Exactly solvable pieces for the mixed-spin (3/2, 1/2) Heisenberg model on a 4/9-depleted body-centred cubic lattice, J = (1, 3/4, 1, 3/4)

Spins 3/2 (A and B sites) and 1/2 (C sites) sit on an infinite body-centred cubic lattice with 4/9 of its sites removed. Its 3D cell has five sites (A, B1, B2, C1, C2), and B2(0,−1,1) is B2 shifted by (0,−1,1) cells. Each cell's nine bonds form four symmetry classes:
class 1, J₁ = 1: A–B1, A–B2 (making three-site paths)
class 2, J₂ = 3/4: B1–B2(0,−1,1) (making dimers)
class 3, J₃ = 1: A–C1, A–C1(1,0,0), A–C2, A–C2(−1,0,0) (making one-dimensional strands)
class 4, J₄ = 3/4: B1–C1(0,−1,0), B2–C2(0,1,0) (making dimers)
H = Σ J Sᵢ·Sⱼ counts each bond once, with ħ = 1. Bound the ground-state energy per site, e.

Decimal bounds are rounded outwards (lower ones down, upper ones up). Gaps and percentages come from the printed numbers.

Let cₖ be the mean of ⟨S·S⟩ over class k. The classes have 2/5, 1/5, 4/5 and 2/5 bonds per site, so e = (2/5)c₁ + (3/20)c₂ + (4/5)c₃ + (3/10)c₄. An operator inequality on a small piece, averaged over its symmetry copies, constrains c₁, c₂, c₃ and c₄ in any state. Minimizing e under such constraints gives a lower bound. A piece's sites are numbered as listed, and a sum of spins shares its letter with its quantum number.

Single bonds allow −15/4 ≤ c₁, c₂ ≤ 9/4 for spins 3/2 and 3/2 and −5/4 ≤ c₃, c₄ ≤ 3/4 for spins 1/2 and 3/2, so e ≥ −55/16, with the optimum c = (−15/4, −15/4, −5/4, −5/4).

Stars.
(a) On the three-arm star {B1, C1(0,−1,0), A, B2(0,−1,1)}, K = S₂+S₃+S₄ and T = S₁+K give S₁·K = (1/2)T(T+1) − (1/2)K(K+1) − 15/8, with minimum −27/4 at (K, T) = (7/2, 2) (next −21/4 at (5/2, 1), then −15/4 at (3/2, 0) and (7/2, 3)). Its bonds 1–3 (class 1), 1–4 (class 2) and 1–2 (class 4) give c₁ + c₂ + c₄ ≥ −27/4, which the last optimum's −35/4 violates.
(b) On the three-arm star {C1, A, A(−1,0,0), B1(0,1,0)}, K = S₂+S₃+S₄ and T = S₁+K give S₁·K = (1/2)T(T+1) − (1/2)K(K+1) − 3/8, with minimum −11/4 at (K, T) = (9/2, 4) (next −9/4 at (7/2, 3), then −7/4 at (5/2, 2)). Its bonds 1–2, 1–3 (class 3) and 1–4 (class 4) give 2c₃ + c₄ ≥ −11/4, which the last optimum's −15/4 violates.
(c) On the six-arm star {A, C1, C2, C1(1,0,0), C2(−1,0,0), B1, B2}, K = S₂+…+S₇ and T = S₁+K give S₁·K = (1/2)T(T+1) − (1/2)K(K+1) − 15/8, with minimum −9 at (K, T) = (5, 7/2) (next −15/2 at (4, 5/2), then −6 at (3, 3/2)). Its bonds 1–6, 1–7 (class 1) and 1–2, 1–3, 1–4, 1–5 (class 3) give 2c₁ + 4c₃ ≥ −9, which the last optimum's −25/2 violates.
By (a), (b) and (c), e = (3/20)(c₁ + c₂ + c₄) + (3/20)(2c₃ + c₄) + (1/8)(2c₁ + 4c₃) ≥ −81/80 − 33/80 − 9/8 = −51/20, now at c = (−3, −5/2, −3/4, −5/4).

Complete multipartite pieces.
(d) On the square {C2, C1(1,0,0), A, A(1,0,0)} (opposite corners first), K = S₁+S₂, L = S₃+S₄ and T = K+L give K·L = (1/2)T(T+1) − (1/2)L(L+1) − (1/2)K(K+1), with minimum −4 at (K, L, T) = (1, 3, 2) (next −3 at (1, 2, 1)). Its four bonds of class 3 give 4c₃ ≥ −4, which the last optimum's −3 satisfies.
They gain nothing, as c = (−3, −5/2, −3/4, −5/4) still satisfies the one inequality kept for these pieces.

Trial states give upper bounds.
Put B1, B2, C1 and C2 down and A up, reversing with each step along the second axis. Then 2 of 2, 1 of 1, 4 of 4 and 2 of 2 bonds are antiparallel, so c = (−9/4, −9/4, −3/4, −3/4) and e ≤ −33/16 = −2.0625.
On each antiparallel bond, with i up and j down, now apply exp(−2iθ SˣᵢSʸⱼ), and write s = sin θ, u = cos θ. These gates commute, and a partner of spin S shortens a site's mean spin by u^(2S). Summing 2S over a site's partners gives m = 10 (A), 7 (B1, B2) and 9 (C1, C2). With g = uᵐ⁻¹, a gated bond's ⟨S·S⟩ is multiplied by gᵢgⱼ + s(gᵢ + gⱼ):
  c₁ = −(9/4)u¹⁵ − (9/4)su⁶ − (9/4)su⁹
  c₂ = −(9/4)u¹² − (9/2)su⁶
  c₃ = −(3/4)u¹⁷ − (3/4)su⁸ − (3/4)su⁹
  c₄ = −(3/4)u¹⁴ − (3/4)su⁶ − (3/4)su⁸
At s = 0.12, c ≈ (−2.52952, −2.57947, −0.83225, −0.84868) and e ≤ −2.3191.

Each row keeps the pieces above it, except in the last column. Gaps run from the exact fractions above to the −2.3191 of the gated state, relative to its magnitude.
pieces added | inequalities kept for these pieces (the strongest for each left side) | e ≥ | gap | e ≥ from these and single bonds
single bonds | 8 | −3.4375 | 48% | −3.4375
stars | 12 | −2.5500 | 10% | −2.5500
complete multipartite pieces | 1 | −2.5500 | 10% | −3.2375
The last column also rests on:
  for complete multipartite pieces, e = (2/5)c₁ + (3/20)c₂ + (3/10)c₄ + (1/5)(4c₃) ≥ −3/2 − 9/16 − 3/8 − 4/5 = −259/80
Of the inequalities kept in all rows together, nine aren't printed above, as no bound in the table needs them.

So −2.5500 ≤ e ≤ −2.3191. The gated state leaves slack 0.7923 in (a), 0.2368 in (b) and 0.6120 in (c). Multiplied by 3/20, 3/20 and 1/8, that is 51.5%, 15.4% and 33.1% of the gap of 0.2309. With e ≤ −2.3191, the inequalities above force c₁ ≤ −1.829; c₂ ≤ −0.960; −1.000 ≤ c₃ ≤ −0.227; c₄ ≤ 0.145.

Varying J₃ alone also uses:
  2c₁ ≥ −6, from equal weights on the two-arm star {A, B1, B2}
The bound is then a broken line:
J₃ | optimal c | e ≥
0 to 1 | (−3, −5/2, −3/4, −5/4) | −39/20 − (3/5)J₃
1 to 2 | (−5/2, −7/2, −1, −3/4) | −7/4 − (4/5)J₃